A Delsarte–Yudin test of the axes through an extended cyclic code of length 52 and dimension 11 over GF(2) as a ground state of 1/r² on ℝP⁵¹

N = 1024 undirected axes in ℝ⁵² act as classical particles. Two at an angle θ have the distance r = sin θ. The energy E sums 1/r² over all 523776 pairs, and E₀ is its minimum. The candidate is the axes through the sequences of length 51 over GF(2) that obey the linear recurrence with characteristic polynomial z¹¹ + z¹⁰ + z⁵ + z⁴ + z³ + 1, each followed by its sum, with each symbol replaced by ±1 and the whole vector normalized.

Bounds are rounded outwards (lower ones down, upper ones up). Unlike other decimals, differences from a bound (also as percentages) use its printed value.

Words that differ in w places have the inner product 1 − (1/26)w. The code is linear, and listing it gives each word's partners as 54 at w = 18, 51 at w = 20, 408 at w = 22, 204 at w = 24, 612 at w = 26, 204 at w = 28, 408 at w = 30, 51 at w = 32, 54 at w = 34, 1 at w = 52. Opposite points share an axis, so the counts at ± each inner product are added and halved.

With t = cos²θ, a pair has f(t) = 1/(1 − t). The zonal polynomials of ℝP⁵¹ are P₁ = (52t − 1)/51, P₂ = (1008t² − 108t + 1)/901, P₃ = (12992t³ − 3248t² + 168t − 1)/9911, … Decimals are calculated from unrounded values, and then rounded.
t | partners n | f | P₁ | P₂ | P₃
0 | 306 | 1 | −1/51 | 1/901 | −1/9911
1/169 | 204 | 169/168 | −3/221 | 0.00043978 | −1.1800×10⁻⁵
4/169 | 408 | 169/165 | 1/221 | −0.0011005 | 0.00013410
9/169 | 51 | 169/160 | 23/663 | −0.0021007 | 7.0377×10⁻⁵
16/169 | 54 | 169/153 | 1/13 | −319/1513733 | −0.00032110
So E/N = ½ Σ n f = 521.3105. The candidate's structure factors S_k = 1 + Σ n P_k are S₁ = 0, S₂ = 100352/116441, S₃ = 1.0077, so it's a 1-design. Any configuration's S_k are sums of squares, and for h = Σ c_k P_k,
2E/N = 1024c₀ − h(1) + Σ n (f − h) + Σ_(k≥1) c_k S_k.
A bound needs h ≤ f and c₁, c₂, … ≥ 0.

With S₁ = 0 the 1023 partners have the mean t = 81/4433, so Jensen's inequality suggests a tangent nearby. At t = 1/50, f = 50/49 and f′ = 2500/2401, so the tangent is h = 31825/31213 + (31875/31213) P₁. The slack f − h = (2500/2401)(t − 1/50)²/(1 − t) is nonnegative on [0, 1). Hence E₀/N ≥ (1024c₀ − h(1))/2 = (1024 × 31825/31213 − 100/49)/2, and
521.018 ≤ E₀/N ≤ 521.311.

These bounds differ by 0.293, which is 47% of the 0.628 saved over random positions. Of the slack, 21.8% comes from t = 0, 7.3% from t = 1/169, 1.0% from t = 4/169, 10.6% from t = 9/169 and 59.3% from t = 16/169.